A bulk donor with uniaxial chiral spin–orbit coupling, in a Zeeman field

In effective atomic units, H = ½p² + 1.5(σ_xp_x + σ_yp_y) + σ_zp_z − ½σ_z − 1/r, with Pauli matrices σ. Enclose E, the lowest level with J_z = L_z + σ_z/2 = 3/2, in the 3D continuum.

Bounds, including intermediate ones, are rounded outwards (lower ones down, upper ones up), and each ε up to which W ≥ 0 is proved is rounded down. Gaps and percentages come from the printed numbers.

Without the attraction, H₀ has the lowest band ½p² − √((1.5p_x)² + (1.5p_y)² + (p_z − 0.5)²). At its minimum the spin makes an angle with the field whose cosine is 0.4, and the energy is E₀ = −1.5²/2 − 0.5²/2.5 = −1.225.

Absorbing the coupling into a matrix gauge field costs at most (1 + 2.25 + 2.25)/2, so the diamagnetic inequality gives E ≥ −0.5 − 2.75 − 0.5 = −3.75. Giving 0.125p² to the attraction puts its lowest level in this sector, n = 2, at −0.125/0.25. Then the band of H₀ − 0.125p² starts at −1.5²/1.5 − 0.75·0.5²/2.5 = −1.575. Together, E ≥ −2.0750. From above, the trial function r e^(−λr) with nℓ, m, spin = 2p, 1, ↑ has ⟨H⟩ = 0.5λ² − 0.5λ − 0.5, and λ = 0.5 gives E ≤ −0.625.

To prove E ≥ ε, show that H − ε has no negative eigenvalue. For a share t of the kinetic energy, write H − ε = [t(p² + λ²)/2 − 1/r] + W. The bracket is diagonal in the Sturmians, which are Coulomb functions with the common exponent λ and ⟨1/r⟩ = 1, here times i^ℓ. Its entries are tλn − 1, with n = radial nodes + ℓ + 1, so only the first few are negative. If W ≥ 0, then W ≥ WP(PWP)⁻¹PW for any projector P (Aronszajn), and with P on a few Sturmians that leaves a finite matrix. For one function φ, with w = ⟨s, Wφ⟩ on each Sturmian s, the determinant changes sign, so that one negative eigenvalue is lifted, if ⟨φ, Wφ⟩ + Σw²/(tλn − 1) < 0. Sturmians left out of a table have w = 0.

Take t = 0.21, λ = 2 and ε = −1.93. Then the band of H₀ − 0.105p² starts at −1.5²/1.58 − 0.79·0.5²/2.5 ≥ −1.50306. That is at least ε + tλ²/2 = −1.51, so W ≥ 0. For the single Sturmian φ with nℓ, m, spin = 2p, 1, ↑,
  Wφ = [3.16/r − 0.07 + 1.5(σ_xp_x + σ_yp_y) + σ_zp_z − ½σ_z]φ.
The table has each operator's element between s and φ at λ = 1. By scaling, w is their sum with the weights −0.07/2 = −0.035, 1.5, 1 and −0.5/2 = −0.25, plus 3.16 for s = φ.
s (nℓ, m, spin) | overlap | σ_xp_x + σ_yp_y | σ_zp_z | σ_z | w | tλn − 1 | w²/(tλn − 1)
2p, 1, ↑ | 2 | 0 | 0 | 2 | 2.590 | −0.16 | −41.93
3p, 1, ↑ | −1 | 0 | 0 | −1 | 0.2850 | 0.26 | 0.3124
3d, 2, ↓ | 0 | −2 | 0 | 0 | −3.000 | 0.26 | 34.62
3d, 1, ↑ | 0 | 0 | 1 | 0 | 1.000 | 0.26 | 3.846
The last column and ⟨φ, Wφ⟩ = 2.590 add up to −0.56 < 0. That lifts the bracket's only negative entry, so E ≥ −1.93.

Now P takes all Sturmians with n ≤ N. The upper bound is Rayleigh–Ritz's in the same shells, with its own λ, and both are checked in interval arithmetic.
N | functions | λ | t | lower | upper | gap/binding | seconds, given λ
2 | 1 | 1.9 | 0.221 | −1.94 | −0.6 | 2.7 | 0.01
3 | 4 | 1.9 | 0.19 | −1.823 | −1.60 | 0.44 | 0.009
4 | 9 | 1.5 | 0.22 | −1.773 | −1.673 | 0.20 | 0.009
6 | 25 | 1.5 | 0.208 | −1.7364 | −1.7241 | 0.024 | 0.01
8 | 49 | 2 | 0.156 | −1.73116 | −1.72977 | 0.0027 | 0.02
11 | 100 | 2 | 0.156 | −1.730552 | −1.730505 | 9.3e-5 | 0.03
15 | 196 | 2 | 0.156 | −1.73053165 | −1.73053123 | 8.3e-7 | 0.08
λ and t are only roughly tuned in each row, so a row can do worse than an earlier bound. The binding energy obeys 0.50553123 ≤ E₀ − E ≤ 0.50553165, and relative gaps use its lower end. The earlier lower bounds fall short of the best upper one by 399% (diamagnetic inequality), 68% (shared kinetic energy) and 39% (one-function projection).

Perturbation theory from −1/8 adds −0.5 at first order, and −5 (ℓ = 2) at second order. Its total, −5.63, is below the best lower bound by 771% of the binding energy.

Keeping only the lowest angular momenta, at N = 11 and the same λ, with t searched afresh:
max ℓ | its weight in ψ at N = 15 (uncertified) | lower | upper
1 | 0.5534 | −1.93 | −0.6
2 | 0.3811 | −1.789 | −1.689
3 | 0.0376 | −1.751 | −1.709
4 | 0.0238 | −1.7355 | −1.7269
5 | 0.0027 | −1.73144 | −1.7293

At N = 11 and λ = 2, a small t leaves more Sturmians with tλn < 1, and a large t makes W ≥ 0 fail sooner:
t | 1/(tλ) | W ≥ 0 is proved up to ε = | lower
0.02 | 25.0 | −1.2860 | none found
0.04 | 12.5 | −1.3479 | none found
0.09 | 5.56 | −1.5073 | −1.73066
0.156 | 3.21 | −1.7294 | −1.730552
0.31 | 1.61 | −2.3195 | −2.320

The best Ritz function's moments (uncertified), with the first trial's in brackets, are ⟨1/r⟩ ≈ 0.691 (0.250), ⟨r⟩ ≈ 1.72 (5.00), ⟨σ_xp_x + σ_yp_y⟩ ≈ −1.42 (0), ⟨σ_zp_z⟩ ≈ −0.239 (0) and ⟨σ_z⟩ ≈ 0.395 (1.00).

Other levels, bounded the same way:
sector | level | lower | upper | level − E ≥ | ≤
J_z = 1/2 | 1 | −2.25679 | −2.25678 | −0.52626 | −0.52624
J_z = −1/2 | 1 | −2.03912 | −2.03910 | −0.30859 | −0.30856
J_z = −3/2 | 1 | −1.66463 | −1.66462 | 0.06590 | 0.06592

The sector's lowest level of H + gσ_z is concave in g, and its slope is the mean ⟨σ_z⟩. So the chords between lower bounds at ±g and E ≤ −1.73053123 enclose that mean.
g | lower at g | lower at −g | mean ≥ | ≤
0.1 | −1.69407107 | −1.77297150 | 0.364 | 0.425
0.01 | −1.72661176 | −1.73451142 | 0.3919 | 0.3981
0.002 | −1.72974288 | −1.73132287 | 0.3941 | 0.3959